Ranking 4 shapes of H₆⁵⁺

Shape I: Sites 1–6 are fixed in the xy plane at (0,0), (0,1), (1,1), (1,2), (2,1) and (3,1), in units of 0.9.
Shape II: Sites 1–6 are fixed in the xy plane at (0,1), (1,0), (1,1), (1,2), (2,2) and (3,2), in units of 0.9.
Shape III: Sites 1–6 are fixed in the xy plane at (0,0), (0,1), (0,2), (1,1), (1,2) and (2,2), in units of 0.9.
Shape IV: Sites 1–6 are fixed in the xy plane at (0,1), (1,0), (1,1), (2,1), (2,2) and (3,1), in units of 0.9.
Each site holds a proton. An electron in ℝ³ has H = −½Δ − Σ Zᵢ/rᵢ in atomic units, Zᵢ being the 6 charges and rᵢ its distances to them. How do I, II, III and IV rank by the ground energy E, and by E + U with the nuclear repulsion U?

Bounds are rounded outwards (lower ones down, upper ones up). Differences and the percentage come from the printed bounds.

First, each one's point group, its repulsion, and the upper bound from an atomic orbital exp(−Zᵢrᵢ) on the best site:
I (Cs): U = 5/0.9 + 3/√1.62 + 2/1.8 + 3/√4.05 + 1/2.7 + 1/√8.1 is in [11.236135, 11.236136]. Site 3 feels the potential 3/0.9 + 1/1.27 + 1/1.8 ≈ 4.68, and gives E ≤ −3.94.
II (Cs): U = 5/0.9 + 3/√1.62 + 2/1.8 + 3/√4.05 + 1/√6.48 + 1/√8.1 is in [11.258602, 11.258603]. Site 3 feels the potential 3/0.9 + 1/1.27 + 1/2.01 ≈ 4.62, and gives E ≤ −3.90.
III (C₂v): U = 6/0.9 + 4/√1.62 + 2/1.8 + 2/√4.05 + 1/√6.48 is in [12.307119, 12.307120]. Site 4 feels the potential 2/0.9 + 3/1.27 ≈ 4.58, and gives E ≤ −3.96.
IV (C₂h): U = 5/0.9 + 4/√1.62 + 2/1.8 + 3/√4.05 + 1/2.7 is in [11.670445, 11.670446]. Site 3 is as in I.

By Lieb's monotonicity theorem, E can't fall if none of the 15 distances shrinks.
E(III) ≤ E(II): sending III's sites 1–6 to II's 2, 3, 4, 1, 5, 6 stretches R₄₅ from 0.9 to 2.01 and R₄₆ from 1.27 to 2.85.

Write E = −k²/2. Relative to −½Δ + k²/2, each k/rᵢ has the eigenvalue 1/n on the nth shell of Sturmians (hydrogen orbitals with exponent k) about its site. Raising these to 1/(N+1) past shell N can only strengthen the attraction, and dropping them only weaken it, so finite matrices enclose E (Birman–Schwinger). The table has these enclosures, and how many of the 6 pairs they order.
N | I | II | III | IV | by E | by E+U | time
2 | [−5.13, −3.53] | [−5.13, −3.53] | [−5.39, −3.95] | [−5.22, −3.69] | 0 | 0 | 50 ms
4 | [−4.77, −4.57] | [−4.77, −4.57] | [−5.12, −4.99] | [−4.91, −4.77] | 3 | 5 | 70 ms
6 | [−4.740, −4.705] | [−4.734, −4.698] | [−5.101, −5.076] | [−4.890, −4.862] | 5 | 5 | 0.2 s
8 | [−4.735, −4.721] | [−4.729, −4.715] | [−5.097, −5.086] | [−4.886, −4.874] | 5 | 6 | 0.8 s
10 | [−4.7323, −4.7257] | [−4.7266, −4.7200] | [−5.0948, −5.0890] | [−4.8835, −4.8776] | 5 | 6 | 3.0 s

N = 10 leaves open I/II in E. The ground state is invariant under its point group, and the same shells give a floor ρ under the second invariant level. So an invariant Gaussian trial function with variance σ² has Temple's E ≥ ⟨H⟩ − σ²/(ρ − ⟨H⟩).
I: 492 functions (18 s) give E ≤ ⟨H⟩ ≤ −4.7299113 and σ² ≤ 5.81×10⁻⁵; with ρ = −3.58, E(I) ≥ −4.7299113 − 5.81×10⁻⁵/1.1499113 ≥ −4.729962.
II: 492 functions (18 s) give E ≤ ⟨H⟩ ≤ −4.7241557 and σ² ≤ 6.14×10⁻⁵; with ρ = −3.62, E(II) ≥ −4.7241557 − 6.14×10⁻⁵/1.1041557 ≥ −4.724212.

With the best bounds above, the differences in E are IV − III in [0.205, 0.218], I − IV in [0.1476, 0.1536] and II − I in [0.00569, 0.00581]. So III < IV < I < II. The widest enclosure is 1.6% of the least difference between III and II, 0.364788. Despite a smaller U, I binds the electron better than II. The differences in E + U are II − I in [0.02816, 0.02828], IV − II in [0.2524, 0.2585] and III − IV in [0.419, 0.432]. So I < II < IV < III.